A moment hierarchy for spins 5/2 on a 10-site fragment of the face-centred cubic lattice

All 10 sites have spin s = 5/2. H = Σ J Sᵢ·Sⱼ over 21 bonds:
J = 1 on 1–2, 1–3, 1–4, 2–4, 2–6, 3–4, 3–6, 3–7, 4–5, 4–6, 4–7, 4–8, 5–7, 5–8, 5–9, 6–7, 7–8, 7–9, 7–10, 8–10, 9–10
It has 6.0×10⁷ states and 8 site symmetries. Enclose its ground-state energy E₀.

Bounds are rounded outwards (lower ones down, upper ones up). Gaps and percentages come from the printed bounds.

Luttinger–Tisza. As a matrix, J + diag(μ) ⪰ 0 for μ = 2 on {1,2,3,5,6,8,9,10} and 1.75 on {4,7}. Then H + ½Σ μSᵢ² is a sum of squares, and E₀ ≥ −½Σ μ s(s+1) = −½(8×2×8.75 + 2×1.75×8.75) ≥ −85.313. With s² instead, unentangled states have ⟨H⟩ ≥ −60.938.

Or split H into solvable pieces and their symmetry images, and add up the minima. S(A) sums the spins on the sites A:
  0.25 S(3,4,6,7)² ≥ 0; likewise S(4,5,7,8)²
  0.25 S₁·S(2,3) ≥ −0.25×(5/2)×(5 + 1) = −3.75; likewise S₂·S(1,6), S₉·S(5,10) and S₁₀·S(8,9)
  0.25 S(1,2,4)² ≥ 0.25×(1/2)×(3/2) = 0.1875; likewise S(7,9,10)²
  0.25 S(1,3,4)² ≥ 0.25×(1/2)×(3/2) = 0.1875; likewise S(2,4,6)², S(5,7,9)² and S(7,8,10)²
  0.25 S(3,6,7)² ≥ 0.25×(1/2)×(3/2) = 0.1875; likewise S(4,5,8)²
  0.25 S₁·S₃ ≥ −0.25×(5/2)×(5/2 + 1) = −2.1875; likewise S₂·S₆, S₅·S₉ and S₈·S₁₀
Pairs in several pieces get their full J: 0.5 + 2×0.25 = 1 on 1–2, 1–3; 2×0.5 = 1 on 1–4, 3–4, 3–6, 3–7, 4–7 (and pairs equivalent by symmetry). Subtract the squares' s(s+1) terms, 8×8.75 = 70. So E₀ ≥ −4×3.75 + 2×0.1875 + 4×0.1875 + 2×0.1875 − 4×2.1875 − 70 = −92.25.

From above, couple spins of sizes a and b to c (a ⊗ b → c), step by step. In a coupled state Sᵢ acts as gᵢS(A) (projection theorem), with g = 1 at first. Joining A to B adds the energy K times the product S(A)·S(B), where K = Σ J gᵢgⱼ over the bonds between them:
  Align S(2,3) to 5: g = 1/2.
  Align S(8,9) to 5: g = 1/2.
  S₅ with S(8,9), 5/2 ⊗ 5 → 5/2: product (8.75 − 8.75 − 30)/2 = −15, K = 2×1×(1/2) = 1, energy −15; g scales by (8.75 − 15)/8.75 = −5/7 and 12/7.
  S(5,8,9) with S₁₀, 5/2 ⊗ 5/2 → 1: product (2 − 8.75 − 8.75)/2 = −7.75, K = 2×1×(6/7) = 12/7, energy −93/7; g scales by 1/2 and 1/2.
  S₄ with S(5,8,9,10), 5/2 ⊗ 1 → 7/2: product (15.75 − 8.75 − 2)/2 = 2.5, K = 1×(−5/14) + 1×(3/7) = 1/14, energy 5/28; g scales by (8.75 + 2.5)/15.75 = 5/7 and 2/7.
  S(2,3) with S₆, 5 ⊗ 5/2 → 5/2: product (8.75 − 30 − 8.75)/2 = −15, K = 2×1×(1/2) = 1, energy −15; g scales by (30 − 15)/8.75 = 12/7 and −5/7.
  S(4,5,8,9,10) with S₇, 7/2 ⊗ 5/2 → 1: product (2 − 15.75 − 8.75)/2 = −11.25, K = 1×(5/7) + 1×(−5/49) + 2×1×(6/49) + 1×(1/7) = 1, energy −11.25; g scales by (15.75 − 11.25)/2 = 9/4 and −5/4.
  S₁ with S(2,3,6), 5/2 ⊗ 5/2 → 1: product (2 − 8.75 − 8.75)/2 = −7.75, K = 2×1×(6/7) = 12/7, energy −93/7; g scales by 1/2 and 1/2.
  S(1,2,3,6) with S(4,5,7,8,9,10), 1 ⊗ 1 → 0: product (0 − 2 − 2)/2 = −2, K = 1×(1/2)×(45/28) + 2×1×(3/7)×(45/28) + 1×(−5/4)×(3/7) + 1×(−5/14)×(45/28) + 1×(−5/4)×(−5/14) = 85/56, energy −85/28.
So E₀ ≤ −2×15 − 2×93/7 + 5/28 − 11.25 − 85/28 = −1979/28, with S = 0.

Matrix-product states of spin 0 keeping 10, 30 and 100 multiplets (1 s) certify E₀ ≤ −73.206, −73.225 and −73.225. From below, minimize ⟨H⟩ over moments that obey ⟨O†O⟩ ≥ 0 for O in a growing span of operators, and two commutator conditions that any ground state meets. Quadratics are Sᵢ·Sⱼ, Sᵢ×Sⱼ and the symmetric traceless tensors SᵢᵃSⱼᵇ (also with i = j). Gaps are relative to the best trial energy, −73.225:
  the identity and the 10 spins, which is Luttinger–Tisza with the best μ (12 moments, <0.1 s): E₀ ≥ −85.313, gap 17%
  + quadratics on the 21 bonds (135 moments, <0.1 s): E₀ ≥ −75.114, gap 2.6%
  + quadratics on 41 pairs within distance 2 (196 moments, 0.2 s): E₀ ≥ −74.319, gap 1.5%
  + quadratics on all 45 pairs (197 moments, 0.2 s): E₀ ≥ −74.311, gap 1.5%
  + ⟨[H, Sᵢ·Sⱼ×Sₖ]⟩ = 0 (197 moments, 0.1 s): E₀ ≥ −74.260, gap 1.4%
  + ⟨[O†, [H, O]]⟩ ≥ 0 (197 moments, 0.6 s): E₀ ≥ −74.046, gap 1.1%
  + Sᵢ(Sⱼ·Sₖ) and Sᵢ·Sⱼ×Sₖ on connected sites (1412 moments, 4 s): E₀ ≥ −73.320, gap 0.13%
So −7.3320 ≤ E₀/10 ≤ −7.3225. Entanglement gains at least −60.938 + 73.225 = 12.287, and the enclosure's width, 0.095, is 0.77% of that.

The quadratics gain 11.002 in reaching −74.311. That bound falls to −75.638 (12% of the gain lost) without Sᵢ·Sⱼ, falls to −83.973 (88% of the gain lost) without Sᵢ×Sⱼ and falls to −74.317 (under 1% of the gain lost) without the tensors.

Uncertified mean ⟨Sᵢ·Sⱼ⟩ in the last relaxation (trial state in brackets), for 33 of the 45 pairs:
  distance 1: −5.67 (−5.68) on 2 pairs like 1–2, −7.18 (−7.26) on 4 pairs like 1–3, −2.51 (−2.52) on 4 pairs like 1–4, 0.43 (0.69) on 4 pairs like 3–4, −6.87 (−7.04) on 2 pairs like 3–6, −1.20 (−1.09) on 4 pairs like 3–7, −6.41 (−7.09) on 4–7
  distance 2: 0.25 (0.26) on 8 pairs like 1–5
  distance 3: −0.71 (−0.71) on 4 pairs like 1–9
The pieces' gap of 26% arises as the trial state's unrounded correlations give 0.25 S(3,4,6,7)² ≈ 1.3 against 0, 0.25 S₁·S(2,3) ≈ −3.23 against −3.75, 0.25 S(1,2,4)² ≈ 1.2 against 0.1875, 0.25 S(1,3,4)² ≈ 2.0 against 0.1875, 0.25 S(3,6,7)² ≈ 2.0 against 0.1875 and 0.25 S₁·S₃ ≈ −1.82 against −2.1875.

With ⟨H⟩ at most the trial energy, quadratics and commutators certify that in any ground state ⟨Sᵢ·Sⱼ⟩, averaged over the 4 pairs like 3–4, is in [−3.22, 1.59], which leaves its sign open. Likewise S(S+1) ≤ 9, so the total spin is at most 2.